Lattice gas on the layered tetragonal lattice, with V₁, V₂, V₃, V₄ and V₅

The infinite layered tetragonal lattice consists of the integer points (x, y, z), with metric R² = 2x² + 2y² + 3z². Each site has an occupation n = 0 or 1, and H = Σ V nᵢnⱼ, counting each pair once, with couplings labelled by symmetry class.

class | R² | example | pairs per site
1 | 2 | (0,0,0) to (1,0,0) | 2
2 | 3 | (0,0,0) to (0,0,1) | 1
3 | 4 | (0,0,0) to (1,1,0) | 2
4 | 5 | (0,0,0) to (1,0,1) | 4
5 | 7 | (0,0,0) to (1,1,1) | 4

Bound the least energy per site E₀ at each density θ from 0 to 1/2, for (V₁, V₂, V₃, V₄, V₅) = (6, 1, 2, 3, 2), (4, 1, 3, 3, 4), (20, 16, 3, 6, 8) and (8, 3, 2, 2, 3).

With spatial averages θ = ⟨n⟩ and P = ⟨nᵢnⱼ⟩, the energy per site is E = 2V₁P₁ + V₂P₂ + 2V₃P₃ + 4V₄P₄ + 4V₅P₅. An inequality that holds in every state of a small cluster can be averaged over all the cluster's symmetry images. That makes it a linear constraint on these moments in any configuration, periodic or not. Below, a, b, c, … are the values on a cluster's sites, in order, and brackets give the classes of their pairs. Coexisting domains of two structures attain the chord between their points (θ, E). Kanamori's method proves a chord to be E₀ by writing E minus the chord as a sum of nonnegative terms.

For (6, 1, 2, 3, 2), E = 12P₁ + P₂ + 4P₃ + 12P₄ + 8P₅. A search of periodic cells suggests these structures, with moments (θ, P₁, P₂, P₃, P₄, P₅):
I: the empty lattice; (0, 0, 0, 0, 0, 0); E = 0
II: particles only at (0,0,0), with periods (2,0,0), (0,2,0), (1,1,2) (8-site cell, space group I4/mmm); (1/8, 0, 0, 0, 0, 0); E = 0
III: particles only at (0,0,0), with periods (0,0,1), (2,0,0), (0,2,0) (4-site cell, space group P4/mmm); (1/4, 0, 1/4, 0, 0, 0); E = 1/4
IV: particles only at (0,0,0), (0,1,0), (0,0,1), with periods (2,0,0), (0,2,0), (0,0,2) (8-site cell, space group Pmmm); (3/8, 1/8, 1/4, 0, 1/8, 0); E = 13/4
V: particles only where x + y ≡ 0 mod 2 (2-site cell, space group P4/mmm); (1/2, 0, 1/2, 1/2, 0, 1/2); E = 13/2

Chord I–II is exact, as E = 12P₁ + P₂ + 4P₃ + 12P₄ + 8P₅ ≥ 0.
On the 8-site cluster a (0,0,0), b (1,0,0), c (0,1,0), d (1,1,0), e (0,0,1), f (1,0,1), g (0,1,1), k (1,1,1) [ab, ac, bd, cd, ef, eg, fk, gk in class 1; ae, bf, cg, dk in 2; ad, bc, ek, fg in 3; af, ag, be, bk, ce, ck, df, dg in 4; ak, bg, cf, de in 5], the integer N = a+b+c+d+e+f+g+k has ⟨N⟩ = 8θ and ⟨N²⟩ = 8θ + 16P₁ + 8P₂ + 8P₃ + 16P₄ + 8P₅, so (N−1)(N−2) ≥ 0 gives L₁ = 1 − 8θ + 8P₁ + 4P₂ + 4P₃ + 8P₄ + 4P₅ ≥ 0.
Chord II–III is exact, as E − (2θ − 1/4) = (1/4)L₁ + 10P₁ + 3P₃ + 10P₄ + 7P₅ ≥ 0.
On the tetrahedron a (0,0,0), b (1,1,0), c (1,0,1), d (0,1,1) [ab, cd in 3; ac, ad, bc, bd in 4], N = a+b+c+d has ⟨N⟩ = 4θ and ⟨N²⟩ = 4θ + 4P₃ + 8P₄, so (N−1)(N−2) ≥ 0 gives L₂ = 1 − 4θ + 2P₃ + 4P₄ ≥ 0.
On the rectangle a (0,0,0), b (0,1,0), c (1,0,1), d (1,1,1) [ab, cd in 1; ac, bd in 4; ad, bc in 5], N = a+b+c+d has ⟨N⟩ = 4θ and ⟨N²⟩ = 4θ + 4P₁ + 4P₄ + 4P₅, so (N−1)(N−2) ≥ 0 gives L₃ = 1 − 4θ + 2P₁ + 2P₄ + 2P₅ ≥ 0.
On the square a (0,0,0), b (1,0,0), c (0,1,0), d (1,1,0) [ab, ac, bd, cd in 1; ad, bc in 3], N = a+b+c+d has ⟨N⟩ = 4θ and ⟨N²⟩ = 4θ + 8P₁ + 4P₃, so (N−1)(N−2) ≥ 0 gives L₄ = 1 − 4θ + 4P₁ + 2P₃ ≥ 0.
On the sites of L₁, N = a+b+c+d+e+f+g+k has ⟨N⟩ = 8θ and ⟨N²⟩ = 8θ + 16P₁ + 8P₂ + 8P₃ + 16P₄ + 8P₅, so (N−2)(N−3) ≥ 0 gives L₅ = 3 − 16θ + 8P₁ + 4P₂ + 4P₃ + 8P₄ + 4P₅ ≥ 0.
Chord III–IV is exact, as E − (24θ − 23/4) = (3/4)L₂ + (7/2)L₃ + (3/4)L₄ + (1/4)L₅ ≥ 0.
On the sites of L₁, N = a+b+c+d+e+f+g+k has ⟨N⟩ = 8θ and ⟨N²⟩ = 8θ + 16P₁ + 8P₂ + 8P₃ + 16P₄ + 8P₅, so (N−3)(N−4) ≥ 0 gives L₆ = 3 − 12θ + 4P₁ + 2P₂ + 2P₃ + 4P₄ + 2P₅ ≥ 0.
Chord IV–V is exact, as E − (26θ − 13/2) = (3/4)L₂ + (7/2)L₃ + (3/4)L₄ + (1/2)L₆ ≥ 0.

So at chemical potential μ the ground state has θ = 1/8 for 0 < μ < 2, θ = 1/4 for 2 < μ < 24 and θ = 3/8 for 24 < μ < 26. A linear program at fixed θ also bounds E₀, starting from the range that the one-site moment leaves each term alone (Fréchet's inequalities). The table gives its bound at the θ of II, III, IV and V as larger clusters are admitted, and the worst gap there, relative to the 11/4 by which V beats a random arrangement with the same θ, which has E = 37/4.

θ | 1/8 | 1/4 | 3/8 | 1/2 | gap
each term alone (Fréchet) | 0 | 0 | 0 | 0 | 236%
plus L on ≤ 4 sites | 0 | 0 | 3 | 6 | 18%
plus L on ≤ 8 sites | 0 | 1/4 | 13/4 | 13/2 | 0

For (4, 1, 3, 3, 4), E = 8P₁ + P₂ + 6P₃ + 12P₄ + 16P₅. The candidates are:
I: θ = 0, E = 0
II: θ = 1/8, E = 0
III: θ = 1/4, E = 1/4
IV: θ = 3/8, E = 11/4
VI: particles only where y ≡ 0 mod 2 (2-site cell, space group Pmmm); (1/2, 1/4, 1/2, 0, 1/4, 0); E = 11/2

Chord I–II is exact, as E = 8P₁ + P₂ + 6P₃ + 12P₄ + 16P₅ ≥ 0.
Chord II–III is exact, as E − (2θ − 1/4) = (1/4)L₁ + 6P₁ + 5P₃ + 10P₄ + 15P₅ ≥ 0.
Chord III–IV is exact, as E − (20θ − 19/4) = (7/4)L₂ + (3/2)L₃ + (3/4)L₄ + (1/4)L₅ + 12P₅ ≥ 0.
Chord IV–VI is exact, as E − (22θ − 11/2) = (7/4)L₂ + (3/2)L₃ + (3/4)L₄ + (1/2)L₆ + 12P₅ ≥ 0.
So θ = 1/8 for 0 < μ < 2, θ = 1/4 for 2 < μ < 20 and θ = 3/8 for 20 < μ < 22. At θ = 1/2 the linear program's bound, with Fréchet's inequalities always kept, drops from 11/2 to 9/2 without L₂ and 21/4 without L₆. No other single L matters there.

For (20, 16, 3, 6, 8), E = 40P₁ + 16P₂ + 6P₃ + 24P₄ + 32P₅. The candidates are:
I: θ = 0, E = 0
II: θ = 1/8, E = 0
VII: particles only where 2x + 2y + z ≡ 0 mod 4 (4-site cell, space group I4/mmm); (1/4, 0, 0, 1/4, 0, 0); E = 3/2
VIII: particles only at (0,0,0), (1,0,1), (0,0,2), with periods (2,0,0), (0,2,0), (1,1,2) (8-site cell, space group I4/mmm); (3/8, 0, 0, 1/4, 1/4, 0); E = 15/2
IX: particles only where x + y + z ≡ 0 mod 2 (2-site cell, space group I4/mmm); (1/2, 0, 0, 1/2, 1/2, 0); E = 15

Chord I–II is exact, as E = 40P₁ + 16P₂ + 6P₃ + 24P₄ + 32P₅ ≥ 0.
Chord II–VII is exact, as E − (12θ − 3/2) = (3/2)L₁ + 28P₁ + 10P₂ + 12P₄ + 26P₅ ≥ 0.
Chord VII–VIII is exact, as E − (48θ − 21/2) = 6L₃ + (3/2)L₅ + 16P₁ + 10P₂ + 14P₅ ≥ 0.
Chord VIII–IX is exact, as E − (60θ − 15) = 6L₃ + 3L₆ + 16P₁ + 10P₂ + 14P₅ ≥ 0.
So θ = 1/8 for 0 < μ < 12, θ = 1/4 for 12 < μ < 48 and θ = 3/8 for 48 < μ < 60.

For (8, 3, 2, 2, 3), E = 16P₁ + 3P₂ + 4P₃ + 8P₄ + 12P₅. The candidates are:
I: θ = 0, E = 0
II: θ = 1/8, E = 0
III: θ = 1/4, E = 3/4
VIII: θ = 3/8, E = 3
IX: θ = 1/2, E = 6

Chord I–II is exact, as E = 16P₁ + 3P₂ + 4P₃ + 8P₄ + 12P₅ ≥ 0.
Chord II–III is exact, as E − (6θ − 3/4) = (3/4)L₁ + 10P₁ + P₃ + 2P₄ + 9P₅ ≥ 0.
Chord III–VIII is exact, as E − (18θ − 15/4) = L₃ + (1/2)L₄ + (3/4)L₅ + 6P₁ + 7P₅ ≥ 0.
Chord VIII–IX is exact, as E − (24θ − 6) = L₃ + (1/2)L₄ + (3/2)L₆ + 6P₁ + 7P₅ ≥ 0.
So θ = 1/8 for 0 < μ < 6, θ = 1/4 for 6 < μ < 18 and θ = 3/8 for 18 < μ < 24. At θ = 1/2 the linear program's bound drops from 6 to 11/2 without L₃ and 11/2 without L₄. No other single L matters there.

The searches whose results were kept took 0.08 s, with candidate clusters and inequalities already listed.